Replacing the long-range repulsion in a C₁₂H₁₂ non-Kekulé diradical with one hexagon by a short-range lower bound

The molecule is C₁₂H₁₂, with the SMILES [CH2]C([CH2])=Cc1cccc(C=C)c1. Its 12 carbons, numbered in that order, have one π orbital each, and the 12 bonds are 1–2–3, 4–5–…–11, 2–4, 5–12 and 9–12. The Hamiltonian is H = −t Σ hᵢⱼ + U Σ nᵢ↑nᵢ↓ + Σ Vᵢⱼ(nᵢ − 1)(nⱼ − 1), where hᵢⱼ = Σσ (c†ᵢσ cⱼσ + h.c.) hops along a bond. Here t = 2.4 eV and U = 11.26 eV. The geometry is idealized as flat, with bonds of 1.4 Å, regular rings, radial bonds from the rings and 120° angles in the chains; 1–2–4–5, 2–4–5–12 and 12–9–10–11 are trans. The last sum has each pair of atoms once. At r Å apart, Vᵢⱼ is Ohno's form U/√(1 + (Ur/14.4)²) rounded to 0.01 eV, which at the shortest distances gives 7.59 eV at 1.40 Å, 5.25 eV at 2.425 Å and 4.68 eV at 2.80 Å.

E₀ is the lowest energy of this finite Pariser–Parr–Pople model with 12 π electrons. How much of the repulsion can a short-range model keep, while staying below it as an operator?

Bounds are rounded outwards (lower ones down, upper ones up), and the uniform repulsion W is rounded down. Errors come from the printed numbers.

Up to one-body terms the repulsion is ½Σᵢⱼ Vᵢⱼnᵢnⱼ, with Vᵢᵢ = U. Some of its rows are:
atom 1: 11.26, 7.59, 5.25, 5.25, 3.67, 3.28, 2.51, 2.20, 2.31, 1.95, 1.67, 2.87
atom 2: 7.59, 11.26, 7.59, 7.59, 5.25, 4.68, 3.28, 2.77, 2.87, 2.31, 1.95, 3.67
atom 3: 5.25, 7.59, 11.26, 5.25, 4.68, 5.25, 3.67, 2.87, 2.77, 2.20, 1.92, 3.28
atom 4: 5.25, 7.59, 5.25, 11.26, 7.59, 5.25, 3.67, 3.28, 3.67, 2.87, 2.31, 5.25
atom 5: 3.67, 5.25, 4.68, 7.59, 11.26, 7.59, 5.25, 4.68, 5.25, 3.67, 2.87, 7.59
atom 6: 3.28, 4.68, 5.25, 5.25, 7.59, 11.26, 7.59, 5.25, 4.68, 3.28, 2.77, 5.25

Put xᵢ = nᵢ − 1, so that Σxᵢ = 0; all eigenvalues below are on such neutral vectors. If V − W is positive semidefinite on them, dropping ½x·(V − W)x can only lower the energy. This is Onsager's argument, and it leaves the repulsion W and a one-body potential. The simpler model's ground state, tried in the full H, also gives an upper bound. A uniform on-site W can be as large as V's least eigenvalue, 1.737 eV, whose charge pattern is (0.01, −0.11, −0.002, 0.19, −0.46, 0.36, −0.32, 0.35, −0.46, 0.19, −0.10, 0.36). With W = 1.73 eV, the dropped term's mean in H's numerical ground state is spread over V's eigenvectors as follows.

eigenvalue v | ⟨x²⟩ along it | ½(v − 1.73)⟨x²⟩
1.737 | 0.8282 | 0.003
2.100 | 0.5838 | 0.108
2.451 | 0.5709 | 0.206
2.925 | 0.5464 | 0.326
3.641 | 0.5345 | 0.511
4.817 | 0.3045 | 0.470
5.777 | 0.2442 | 0.494
6.925 | 0.2147 | 0.558
9.737 | 0.1966 | 0.787
12.896 | 0.0836 | 0.467
21.489 | 0.0480 | 0.474

A small semidefinite program then chooses, for each of three ranges, a W that is positive semidefinite on neutral vectors and makes that mean nearly least, and V − W ⪰ 0 is checked exactly after rounding. The longest-ranged W is not shown. The table has each entry where some W isn't 0.

atom or pair | V | W on-site | W up to one bond
1 | 11.26 | 6.01 | 5.41
2 | 11.26 | 0.53 | 5.45
3 | 11.26 | 4.97 | 4.91
4 | 11.26 | 3.71 | 4.02
5 | 11.26 | 0.53 | 3.35
6 | 11.26 | 1.93 | 3.55
7 | 11.26 | 2.02 | 5.48
8 | 11.26 | 2.10 | 4.71
9 | 11.26 | 0.11 | 3.42
10 | 11.26 | 2.46 | 5.71
11 | 11.26 | 3.82 | 7.37
12 | 11.26 | 3.44 | 3.92
1–2 | 7.59 | 0 | 2.33
2–3 | 7.59 | 0 | 2.06
2–4 | 7.59 | 0 | 1.59
4–5 | 7.59 | 0 | 0.93
5–6 | 7.59 | 0 | 0.87
5–12 | 7.59 | 0 | 1.13
6–7 | 7.59 | 0 | 1.51
7–8 | 7.59 | 0 | 1.98
8–9 | 7.59 | 0 | 1.04
9–10 | 7.59 | 0 | 1.18
9–12 | 7.59 | 0 | 0.96
10–11 | 7.59 | 0 | 3.25

Each interacting model's energy is certified by Barta's inequality in Lieb's cone of spin-reflection-positive states, in about 15 s. The best determinant found, with Sᶻ = 1, gives −23.754 eV, which is 1.356 eV above the last row's upper bound. Errors are measured from that bound, as shares of this correlation energy.

W | largest eigenvalue of V − W | dropped term's mean in H's state | Σ⟨nᵢ↑nᵢ↓⟩ in the simpler model | E₀ ≥ | E₀ ≤ | lower bound's error
none (Hartree) | 21.49 | 7.998 | degenerate | −34.774 | – | 713%
uniform on-site | 19.76 | 4.404 | 2.45 | −30.269 | −24.155 | 380%
on-site | 18.84 | 3.286 | 2.30 | −28.914 | −24.450 | 281%
up to one bond | 13.31 | 1.601 | 2.21 | −26.847 | −24.952 | 128%
up to two bonds | 9.61 | 0.761 | 2.14 | −25.933 | −25.034 | 61%
all of V | 0.00 | 0.000 | 2.08 | −25.111 | −25.110 | –

Cutting V off in the fluctuations x, while keeping the one-body potential, isn't safe. Taking U alone or U and the bonds' Vᵢⱼ as W leaves least eigenvalues of −9.52 and −12.00 eV in V − W, and gives energies of about −14.410 and −31.243 eV, the first of which is above E₀.